The magnetization curve of a spin-(½, 1, ½, ½, ½) Heisenberg strip with five sites, one triangle and one square per cell

Each cell n ∈ ℤ has spins aₙ, bₙ, cₙ, dₙ and fₙ of lengths ½, 1, ½, ½ and ½ (ħ = 1), and

H = H₀ − h Sᶻ_total, with H₀ = Σₙ [aₙ·bₙ + fₙ·cₙ₊₁ + aₙ·cₙ + bₙ·dₙ + dₙ·fₙ + bₙ·fₙ + cₙ·aₙ₊₁ + fₙ·bₙ₊₁].

Bound M, the ground state's Sᶻ per cell, for h ≥ 0.

Bounds on energies, M and h are rounded outwards (lower ones down, upper ones up). Widths come from the printed bounds.

Let e(h) be the ground-state energy per cell. At h = 2.4, the translates of

K = a₂·b₂ + f₁·c₂ + a₂·c₂ + b₂·d₂ + d₂·f₂ + b₂·f₂ + c₂·a₃ + f₁·b₂ − 1.9 aᶻ₂ − 0.5 aᶻ₃ − 2.4 bᶻ₂ − 2.4 cᶻ₂ − 2.4 dᶻ₂ − 1.1 fᶻ₁ − 1.3 fᶻ₂

add up to H. The lowest sectors of K begin at −5.376 for total Sᶻ = 0 (50 states), −5.8712 for 1 (41), −5.865 for 2 (22) and −5.468 for 3 (7). So e(2.4) ≥ −5.872.

Below, L ≤ e comes in the same way from clusters of up to nine spins, with the best added operator that cancels between translates. These are separate certificates, which are not printed, and L(2.4) = −5.738 improves on the bound from K. A matrix-product state with ⟨H₀⟩ ≤ ε and magnetization m (both rounded safely) gives e ≤ U = ε − hm, rounded up. Reversing all spins shows that M ≥ 0 for h > 0. A ground state at h is a trial state at h′, so (h′ − h)M ≤ U(h) − L(h′), and the best h′ on each side gives the last column. A cluster certificate proves M = 3 for h > 4.232.

h | ε | m | U | L | proved M
0 | −3.6381 | 0 | −3.6381 | −3.787 | within ±0.37
0.4 | −3.5968 | 0.1767 | −3.6674 | −3.8 | 0 to 0.66
0.8 | −3.3685 | 0.5439 | −3.8036 | −3.928 | 0.02 to 1.08
1.2 | −2.9657 | 1 | −4.1657 | −4.276 | 0.59 to 1.23
1.6 | −2.8808 | 1.0533 | −4.566 | −4.663 | 0.79 to 1.46
2 | −2.345 | 1.3545 | −5.054 | −5.147 | 0.97 to 1.71
2.4 | −1.7361 | 1.6308 | −5.65 | −5.738 | 1.25 to 1.99
2.8 | −0.8514 | 1.9689 | −6.3643 | −6.443 | 1.56 to 2.19
3.2 | −0.4874 | 2.0874 | −7.167 | −7.239 | 1.81 to 2.38
3.6 | 0.4401 | 2.3611 | −8.0598 | −8.118 | 2.05 to 2.65
4 | 1.4752 | 2.6328 | −9.056 | −9.116 | 2.34 to 2.86
4.4 | 3 | 3 | −10.2 | −10.2 | 3

The trial magnetization rises at every step of this grid until it saturates.

At h = 2, the rows 1.6 and 2.4 give (−4.663 + 5.054)/0.4 ≤ M ≤ (−5.054 + 5.738)/0.4. That interval depends on the cluster (a run of sites in the order a₁, b₁, c₁, d₁, f₁, a₂, …) as follows. The row f₁…a₃ beats the −5.872 of K on the same cluster, because K has only simple weights and no other added operator.

best of up to three clusters of each length, by the sum of both L | L(1.6) | L(2.4) | M(2) | width, as a part of saturation | time
f₁…a₃ | −4.787 | −5.84901 | 0.66 to 1.99 | 44% | 0.3 s
d₁…a₃ | −4.784 | −5.849 | 0.67 to 1.99 | 44% | 0.8 s
first table (up to 9 spins) | −4.663 | −5.738 | 0.97 to 1.71 | 25% | 9 s

The rounded table can't prove an exactly flat plateau, but it limits how wide one can be. A state of magnetization M has ⟨H₀⟩ ≥ L + hM for every row of the first table. To be a ground state it must lie at or below every trial energy, which is possible only between the fields listed here for chosen values of M.

M | ⟨H₀⟩ ≥ | lowest h | highest h
0 | −3.787 | 0 | (−3.3685 + 3.787)/0.5439 ≤ 0.77
1 | −3.063 | (−3.063 + 3.3685)/(1 − 0.5439) ≥ 0.66 | (−2.345 + 3.063)/(1.3545 − 1) ≤ 2.03
2 | −0.839 | (−0.839 + 1.7361)/(2 − 1.6308) ≥ 2.42 | (0.4401 + 0.839)/(2.3611 − 2) ≤ 3.55